Quantum Max Cut on a gyroelongated triangular pyramid, with weights

On 7 qubits, hᵢⱼ = (1 − SWAPᵢⱼ)/2 projects on a singlet. Bound the top eigenvalue λ of Σ w hᵢⱼ over the 15 edges:
w = 3 on 1–4, 1–5, 2–5, 2–6, 3–4, 3–6
w = 2 on 1–2, 1–3, 1–7, 2–3, 2–7, 3–7, 4–5, 4–6, 5–6

Bounds are rounded outwards (lower ones down, upper ones up). Percentages come from the printed bounds, and the share of λ that the matching achieves is rounded down.

Any state's score bounds λ from below. A maximum cut, {1,5,6,7} | {2,3,4}, misses 1–5, 1–7, 2–3, 3–4, 5–6, and scores 24/2 as a product state. Singlets on the matching 1–5, 2–6, 3–4 leave 1/4 on the other edges, and score 9 + 27/4 = 15.75.

From above, a star of d edges has Σh ≤ (d+1)/2, so the positive parts of 2⟨h⟩ − 1 form a fractional matching. Its dual, yᵢ + yⱼ ≥ w with y = 2 on {1,2,3} and 1 on {4,5,6} (0 elsewhere), gives λ ≤ (36 + 9)/2 = 22.5.

Squares of Hermitian operators are nonnegative, and expand by h² = h and {hᵢⱼ, hᵢₖ} = (hᵢⱼ + hᵢₖ − hⱼₖ)/2. Images are under the 6 symmetries generated by (2 3)(4 5) and (1 2 3)(4 5 6).
  (9 − 3(h₁₂ + h₁₃) − 4(h₁₄ + h₁₅ + h₁₇))² = 81 − 22.5(h₁₂ + h₁₃) − 28(h₁₄ + h₁₅ + h₁₇) − 4.5h₂₃ − 6(h₂₄ + h₂₅ + h₂₇ + h₃₄ + h₃₅ + h₃₇) − 8(h₄₅ + h₄₇ + h₅₇), weight 6, 3 images
  (2 − (h₁₇ + h₂₇ + h₃₇))² = 4 − 2(h₁₇ + h₂₇ + h₃₇) − 0.5(h₁₂ + h₁₃ + h₂₃), weight 38
  (3 − 2(h₁₄ + h₁₅ + h₄₅))² = 9 − 6(h₁₄ + h₁₅ + h₄₅), weight 45, 3 images
The weighted sum is ≥ 0, with constant 3×6×81 + 38×4 + 3×45×9 = 2825. Dropping non-edges, each coefficient of −h should reach 158w:
  1–2, 1–3, 2–3: 2×6×22.5 + 6×4.5 + 38×0.5 = 316
  1–4, 1–5, 2–5, 2–6, 3–4, 3–6: 6×28 + 6×6 + 45×6 = 474
  1–7, 2–7, 3–7: 6×28 + 2×6×6 + 38×2 = 316
  4–5, 4–6, 5–6: 6×8 + 45×6 = 318
So λ ≤ 2825/158 < 17.8798.

Diagonalization certifies 16.79957 ≤ λ ≤ 16.79958. Measured from the lower end, the stars are 34% off and these squares 6.4%. At level k of a hierarchy, a semidefinite program finds the best sum of squares of degree-k polynomials in Paulis or swaps:
  Pauli level 1 (6 moments): λ ≤ 21.1430, 26% off
  swap level 1 (28 moments): λ ≤ 17.2254, 2.5% off
  Pauli level 2 (28 moments): λ ≤ 17.1010, 1.8% off
  swap level 2 (51 moments, 0.4 s): λ ≤ 16.79958, <0.001% off

Uncertified ⟨h⟩ at swap level 1 (in brackets, the top eigenstate), for one edge of each symmetry class: 0.27 (0.17) on 1–2, 0.58 (0.63) on 1–4, 0.53 (0.59) on 1–7, 0.34 (0.17) on 4–5. The relaxation puts 7.715 on the 21 pairs within {1…7}, where a total spin ≥ 1/2 allows (7 − 1)(7 + 3)/8 = 7.5. That constraint alone gives 17.1300, closing 22% of the gap.

Total spin 7/2 scores 0. For each lower total spin S, the top eigenvalue, and its bound from swap level 1 with ⟨hS²⟩ = S(S+1)⟨h⟩ imposed:
  S = 5/2, irrep [6,1], dimension 7 − 1 = 6: x/2 ≈ 8.081, where x² − 26x + 159 = 0; bound 8.226
  S = 3/2, irrep [5,2], dimension 21 − 7 = 14: x/2 ≈ 14.043, where x³ − 64x² + 1324x − 8856 = 0; bound 14.093
  S = 1/2, irrep [4,3], dimension 35 − 21 = 14: x/2 ≈ 16.800, where x⁴ − 100x³ + 3664x² − 58176x + 336960 = 0; bound 17.048
Only S = 1/2 has a bound reaching λ.

By the printed squares alone, the matching achieves 15.75/17.8798 ≥ 88.0% of λ.